Ground-state phase diagram of the 4-state Potts model on the sodalite net

The infinite sodalite net has sites (2,1,0), (1,2,0), (2,0,1), (0,2,1), (1,0,2), (0,1,2), repeated with periods (2,2,2), (2,−2,2) and (−2,2,2), with metric R² = x² + y² + z². Each site has one of 4 colours s, and H = Σ J δ(sᵢ, sⱼ), counting each pair once, with couplings labelled by symmetry class.

class | R² | example | pairs per site
1 | 2 | (2,1,0) to (1,2,0) | 2
3 | 6 | (1,2,0) to (2,0,1) | 4
4 | 8 | (2,1,0) to (0,1,2) | 2

Bound the ground-state energy per site, E₀, for all real J₁, J₃ and J₄.

With spatial averages P = ⟨δ(sᵢ, sⱼ)⟩, the energy per site is E = 2J₁P₁ + 4J₃P₃ + 2J₄P₄. An inequality that holds in every state of a small cluster can be averaged over all the cluster's symmetry images. That makes it a linear constraint on these moments in any configuration, periodic or not. Below, a, b, c, … are the values on a cluster's sites, in order, and brackets give the classes of their pairs.

On the triangle a (2,1,0), b (1,2,0), c (2,0,1) [ab, ac in class 1; bc in 3], weights −1, 1, 1 give ⟨Σ N²⟩ = 3 − 4P₁ + 2P₃ ≥ 1, or L₁ = 1 − 2P₁ + P₃ ≥ 0. Here N is the total weight of the sites of one colour, and 4 integers with a given sum have the least Σ N² when as equal as possible.
On the right triangle a (2,1,0), b (2,0,1), c (0,2,1) [ab in 1; ac in 3; bc in 4], weights −1, 1, 1 give ⟨Σ N²⟩ = 3 − 2P₁ − 2P₃ + 2P₄ ≥ 1, or L₂ = 1 − P₁ − P₃ + P₄ ≥ 0.
On the sites of L₂, weights 1, 1, −1 give ⟨Σ N²⟩ = 3 + 2P₁ − 2P₃ − 2P₄ ≥ 1, or L₃ = 1 + P₁ − P₃ − P₄ ≥ 0.
On a (2,1,0), b (1,2,0), c (2,0,1), d (0,2,1), e (1,0,2) [ab, ac, bd, ce in 1; ad, ae, bc, de in 3; be, cd in 4], weights 1, −1, −1, 1, 1 give ⟨Σ N²⟩ = 5 − 8P₁ + 8P₃ − 4P₄ ≥ 1, or L₄ = 1 − 2P₁ + 2P₃ − P₄ ≥ 0.
On the regular hexagon a (2,1,0), b (1,2,0), c (2,0,1), d (0,2,1), e (1,0,2), f (0,1,2) [ab, ac, bd, ce, df, ef in 1; ad, ae, bc, bf, cf, de in 3; af, be, cd in 4], unit weights give ⟨Σ N²⟩ = 6 + 12P₁ + 12P₃ + 6P₄ ≥ 4+4+1+1, or L₅ = −2 + 6P₁ + 6P₃ + 3P₄ ≥ 0.

These, with the obvious P₁ ≥ 0, P₃ ≥ 0 and P₄ ≥ 0, enclose a polytope with 8 vertices. As E is linear, its least value at a vertex bounds E₀ from below.

vertex | k with Lₖ = 0 | P₁ | P₃ | P₄ | E
I | 1, 2, 3, 4 | 1 | 1 | 1 | 2J₁ + 4J₃ + 2J₄
II | 3, 4 | 0 | 0 | 1 | 2J₄
III | 5 | 0 | 0 | 2/3 | 4J₄/3
IV | 1, 2 | 2/3 | 1/3 | 0 | (4J₁ + 4J₃)/3
V | 1, 4 | 1/2 | 0 | 0 | J₁
VI | 5 | 1/3 | 0 | 0 | 2J₁/3
VII | 2, 3 | 0 | 1 | 0 | 4J₃
VIII | 5 | 0 | 1/3 | 0 | 4J₃/3

Periodic structures realize these:
I: colour 1 everywhere.
II: colour 1 at (2,1,0), (0,1,2); colour 2 at (1,2,0), (1,0,2); otherwise colour 3, with periods (2,2,2), (2,−2,2), (−2,2,2) (6-site cell).
III: colour 1 at (2,0,1); colour 2 at (0,2,1); colour 3 at (1,2,0), (1,0,2); otherwise colour 4, with periods (2,2,2), (2,−2,2), (−2,2,2) (6-site cell).
IV: colour 1 at (1,2,0), (3,2,0), (2,3,0), (0,2,1), (0,1,2), (0,2,3); otherwise colour 2, with periods (4,0,0), (0,4,0), (0,0,4) (12-site cell).
V: colour 1 at (0,2,1), (0,1,2), (0,3,2), (0,2,3); colour 2 at (2,1,0), (1,2,0), (3,2,0), (2,3,0); otherwise colour 3, with periods (4,0,0), (0,4,0), (0,0,4) (12-site cell).
VI: colour 1 at (2,1,0), (0,3,2); colour 2 at (2,3,0), (0,1,2); colour 3 at (1,2,0), (3,2,0), (0,2,1), (0,2,3); otherwise colour 4, with periods (4,0,0), (0,4,0), (0,0,4) (12-site cell).
VII: colour 1 at (1,2,0), (3,2,0), (2,0,1), (0,1,2), (0,3,2), (2,0,3); otherwise colour 2, with periods (4,0,0), (0,4,0), (0,0,4) (12-site cell).
VIII: colour 1 at (3,2,0), (1,0,2); colour 2 at (1,2,0), (3,0,2); colour 3 at (2,0,1), (0,1,2), (0,3,2), (2,0,3); otherwise colour 4, with periods (4,0,0), (0,4,0), (0,0,4) (12-site cell).

As all 8 are realized, the bound is always exact. A realized vertex is a ground state wherever no adjacent vertex (in brackets) is lower, for example:
II: J₁ + 2J₃ ≥ 0 (I), J₄ ≤ 0 (III), J₁ ≥ 2J₄ (V), 2J₃ ≥ J₄ (VII).
III: J₄ ≥ 0 (II), J₁ ≥ 2J₄ (VI), J₃ ≥ J₄ (VIII).
IV: J₁ + 4J₃ + 3J₄ ≥ 0 (I), J₁ + 4J₃ ≤ 0 (V), 2J₃ ≥ J₁ (VII).
V: J₁ + 4J₃ + 2J₄ ≥ 0 (I), 2J₄ ≥ J₁ (II), J₁ + 4J₃ ≥ 0 (IV), J₁ ≤ 0 (VI).
VI: 2J₄ ≥ J₁ (III), J₁ ≥ 0 (V), 2J₃ ≥ J₁ (VIII).
VII: J₁ + J₄ ≥ 0 (I), J₄ ≥ 2J₃ (II), J₁ ≥ 2J₃ (IV), J₃ ≤ 0 (VIII).
VIII: J₄ ≥ J₃ (III), J₁ ≥ 2J₃ (VI), J₃ ≥ 0 (VII).

The last table starts from the box in which each moment has its own range, and admits the Lₖ by cluster size. It counts the region's vertices and those that a structure realizes. The searches whose results were kept took 0.01 s, with candidate clusters and inequalities already listed.

inequalities | vertices | realized | relative volume
none | 8 | 3 | 2.66
up to 3 sites | 7 | 5 | 1.25
up to 5 sites | 6 | 5 | 1.03
up to 6 sites | 8 | 8 | 1.00